Ground state of 5 logarithmic charges on the interval (−1, 3) beside 3 fixed charges

5 classical unit charges move on the interval (−1, 3), with the pair energy −ln|x − x′|. Each also has the energy U(x) = −(3/2) ln|x + 1| − 5 ln|x| − (1/2) ln|x − 3|, from a charge 3/2 fixed at −1, a charge 5 fixed at 0 and a charge 1/2 fixed at 3. Find the lowest energy E₀, and how many charges lie on each side of 0.

Bounds, including the cost of any other n, are rounded outwards (lower ones down, upper ones up). Gaps come from the printed bounds.

With the order fixed, and the number n of charges left of 0, every term is convex, so the energy lies above its tangent plane and a stationary point is that sector's minimum. Following Stieltjes, let y = Π(x − x_i). The force on x_i from the other mobile charges is y″/(2y′), and must equal U′ = −(3/2)/(x + 1) − 5/x − (1/2)/(x − 3). So (x³ − 2x² − 3x)y″ + (14x² − 28x − 30)y′ vanishes at all 5 zeros of y, and is a multiple of y. The leading power fixes the factor as 90x + λ, with λ still free.

Moving 90xy to the left leaves a tridiagonal eigenvalue problem for λ:
1 ↦ −90x
x ↦ −76x² − 28x − 30
x² ↦ −60x³ − 60x² − 66x
x³ ↦ −42x⁴ − 96x³ − 108x²
x⁴ ↦ −22x⁵ − 136x⁴ − 156x³
x⁵ ↦ −180x⁵ − 210x⁴
The leading minors of λ minus this matrix, by the three-term recursion, are
λ
λ² + 28λ − 2700
λ³ + 88λ² − 6036λ − 162000
λ⁴ + 184λ³ − 4068λ² − 922896λ + 1944000
λ⁵ + 320λ⁴ + 14404λ³ − 2052720λ² − 84021984λ + 1325808000
λ⁶ + 500λ⁵ + 67384λ⁴ − 310080λ³ − 434717424λ² − 9534369600λ + 229664160000

The last has 6 real roots. Each gives a y with a different n, as isolating its zeros in interval arithmetic shows, so every sector is covered. Σx and E use the unrounded zeros.
λ | Σx | zeros | n | E, at least
−253.592 | −3.345 | −0.936, −0.833, −0.695, −0.531, −0.349 | 5 | 32.2241
−178.27 | 0.079 | −0.922, −0.796, −0.627, −0.424, 2.848 | 4 | 11.0658
−108.904 | 3.232 | −0.901, −0.741, −0.522, 2.489, 2.906 | 3 | −4.5526
−44.92 | 6.14 | −0.868, −0.648, 2.091, 2.634, 2.931 | 2 | −15.1756
14.611 | 8.846 | −0.803, 1.704, 2.293, 2.708, 2.944 | 1 | −21.0948
71.075 | 11.412 | 1.358, 1.939, 2.409, 2.754, 2.953 | 0 | −22.364430
Each sector attains its E, so −22.364430 ≤ E₀ ≤ −22.364429, with n = 0. Any other n costs at least 1.2 more. For n = 0, y ≈ x⁵ − 11.41x⁴ + 51.27x³ − 113.1x² + 122.2x − 51.57.

Cluster bounds, for comparison. Averaging over all subsets of m charges, E is 20/(m(m − 1)) times the mean energy of a subset in the weaker field tU, with t = (m − 1)/4. The same equation gives a subset's minimum. The last column is the gap per pair, relative to the unit coupling.
m | t | best positions | minimum | factor | lower bound | gap
2 | 1/4 | 1.658, 2.906 | −2.80578 | 10 | −28.058 | 57%
3 | 1/2 | 1.502, 2.413, 2.932 | −7.44815 | 10/3 | −24.828 | 25%
4 | 3/4 | 1.415, 2.122, 2.648, 2.945 | −13.97935 | 5/3 | −23.299 | 9.3%